Onsager's bound for 57 ions in a round harmonic trap

57 classical point ions move in three dimensions, each of charge q = 1. A pair at distance r has the energy qq′/r, and the trap gives each particle ρ²/2, where ρ is its distance from the centre. Enclose the lowest energy E₀.

Bounds are rounded outwards (lower ones down, upper ones up). Gaps come from the printed bounds.

Onsager's idea is to smear each charge over a ball of radius a. By Newton's theorem that can only lower the repulsions, and it adds the self-energy 3q²/(5a). The result is a charged fluid, whose energy is convex in its density, so it can't lie below the fluid's equilibrium.

The fluid. A layer that encloses the charge y balances at ρ³ = y, and adds (3/2)(y²)^(1/3) per unit charge, whose integral is 0.9(y⁵)^(1/3). Here y runs from 0 to 57, so ρ runs from 0 to 3.8485 and the energy is 759.802.

Smearing also raises a particle's trap energy by (3/10)qa². The two costs are least at a³ = q, when the ball has the fluid's density, and then total 0.9q²/a. So a = 1, and with the unrounded a each particle costs 0.9. Subtracting 51.300 gives E₀ ≥ 708.502.

The best of 300 numerical descents gives 708.502 ≤ E₀ ≤ 709.349. Its particles lie at these ρ:
fluid | crystal | 2a | median distance to the nearest particle
0.00–3.85 | 12 at 1.60–1.62, 45 at 3.08–3.22 | 2.00 | 1.63

Overlapping balls account for 15.5% of the gap (uncertified, from unrounded values): 207 pairs within 2.00, the closest at 1.60. The rest is the smeared crystal's energy above the fluid's. Relative to the correlation energy, 50.45, by which the crystal undercuts the 759.802 of the fluid, the gap is 1.7%. Other shapes, each at its best size, do no better:
smearing | lower bound | gap
hollow spheres | 705.94 | 6.8%
Gaussian clouds | 706.76 | 5.1%

By the virial theorem the trap holds a third of E₀, so in any ground state its energy is between 236.167 and 236.450, and the root-mean-square ρ between 2.8786 and 2.8804.